A particle on a graph of five sites and seven bonds with four leads

A particle hops with amplitude −1 along the bonds 1–2, 1–3, 2–3, 2–4, 2–5, 3–4, 3–5, and along semi-infinite chains: one at site 1, two at site 2 and one at site 5. The graph's sites have energies ε, and the chains' sites 0. Is the bottom of the spectrum, E₀, a bound state below the band edge −2?
  (a) ε = (0, 1, 0, 1, 0)
  (b) ε = (−1, 0, 0, 0, 0)
  (c) ε = (0, 1, 2, 0, 2)
  (d) ε = (0, −1, 0, −1, −1)

Bounds are rounded outwards (lower ones down, upper ones up). Percentages come from the rounded numbers as printed.

(a) No hopping is positive, so for any positive ψ, H minus the ratios Hψ/ψ is a sum of squares. The least ratio is therefore a lower bound, even if ψ is not normalizable. Let ψ change by a factor x with each step out along a chain, where the ratio is then −x − 1/x. With x = 2/5 and ψ = (12, 15, 16, 8, 12), Hψ on the graph is
  −15 − 16 − 24/5 = −179/5, 15 − 12 − 16 − 8 − 12 − 12 = −45, −12 − 15 − 8 − 12 = −47, 8 − 15 − 16 = −23, −15 − 16 − 24/5 = −179/5
The least ratio is −3 there and −29/10 outside, so E₀ ≥ −3.

For an upper bound, take x = 2/5 and ψ = (3, 4, 4, 2, 3). A chain at site i has the amplitudes ψᵢx, ψᵢx², …, which add ψᵢ²x²/(1 − x²) to the squared norm and −2ψᵢ²x/(1 − x²) to the energy. Over the chains Σψᵢ² = 50, so ⟨H⟩ = [−2(12 + 12 + 16 + 8 + 12 + 8 + 12) + 16 + 4 − 50·(20/21)]/[54 + 50·(4/21)] = −1970/667 ≤ −2.9535. As that is below −2, the particle binds.

Hence −3 ≤ E₀ ≤ −2.9535, a gap of 4.9% of the trial state's binding energy (2.9535 − 2 = 0.9535). Numerically (uncertified) E₀ ≈ −2.9564, so the lower bound has 94% of the slack.

(b) With x = 1/3 and ψ = (16, 19, 16, 10, 11), Hψ is
  −16 − 19 − 16 − 16/3 = −169/3, −16 − 16 − 10 − 11 − 38/3 = −197/3, −16 − 19 − 10 − 11 = −56, −19 − 16 = −35, −19 − 16 − 11/3 = −116/3
The least ratio is −169/48 there and −10/3 outside, so E₀ ≥ −169/48 ≥ −3.5209.

For an upper bound, take x = 1/3 and ψ = (6, 7, 6, 4, 4). Over the chains Σψᵢ² = 150, so ⟨H⟩ = [−2(42 + 36 + 42 + 28 + 28 + 24 + 24) − 36 − 150·(3/4)]/[153 + 150·(1/8)] = −2386/687 ≤ −3.4730. As that is below −2, the particle binds.

Hence −3.5209 ≤ E₀ ≤ −3.4730, a gap of 3.3% of the trial state's binding energy (3.473 − 2 = 1.473). Numerically E₀ ≈ −3.4756, so the lower bound has 95% of the slack.

(c) With x = 1/2 and ψ = (14, 17, 11, 11, 7), Hψ is
  −17 − 11 − 7 = −35, 17 − 14 − 11 − 11 − 7 − 17 = −43, 22 − 14 − 17 − 11 − 7 = −27, −17 − 11 = −28, 14 − 17 − 11 − 7/2 = −35/2
The least ratio is −28/11 there and −5/2 outside, so E₀ ≥ −28/11 ≥ −2.5455.

For an upper bound, take x = 1/2 and ψ = (4, 5, 3, 3, 2). Over the chains Σψᵢ² = 70, so ⟨H⟩ = [−2(20 + 12 + 15 + 15 + 10 + 9 + 6) + 25 + 18 + 8 − 70·(4/3)]/[63 + 70·(1/3)] = −649/259 ≤ −2.5057. As that is below −2, the particle binds.

Hence −2.5455 ≤ E₀ ≤ −2.5057, a gap of 7.9% of the trial state's binding energy (2.5057 − 2 = 0.5057). Numerically E₀ ≈ −2.5083, so the lower bound has 93% of the slack.

(d) With x = 3/11 and ψ = (9, 19, 13, 11, 12), Hψ is
  −19 − 13 − 27/11 = −379/11, −19 − 9 − 13 − 11 − 12 − 114/11 = −818/11, −9 − 19 − 11 − 12 = −51, −11 − 19 − 13 = −43, −12 − 19 − 13 − 36/11 = −520/11
The least ratio is −130/33 there and −130/33 outside, so E₀ ≥ −130/33 ≥ −3.9394.

For an upper bound, take x = 1/4 and ψ = (4, 9, 6, 5, 6). Over the chains Σψᵢ² = 214, so ⟨H⟩ = [−2(36 + 24 + 54 + 45 + 54 + 30 + 36) − 81 − 25 − 36 − 214·(8/15)]/[194 + 214·(1/15)] = −43/11 ≤ −3.9090. As that is below −2, the particle binds.

Hence −3.9394 ≤ E₀ ≤ −3.9090, a gap of 1.6% of the trial state's binding energy (3.909 − 2 = 1.909). Numerically E₀ ≈ −3.9137, so the lower bound has 85% of the slack.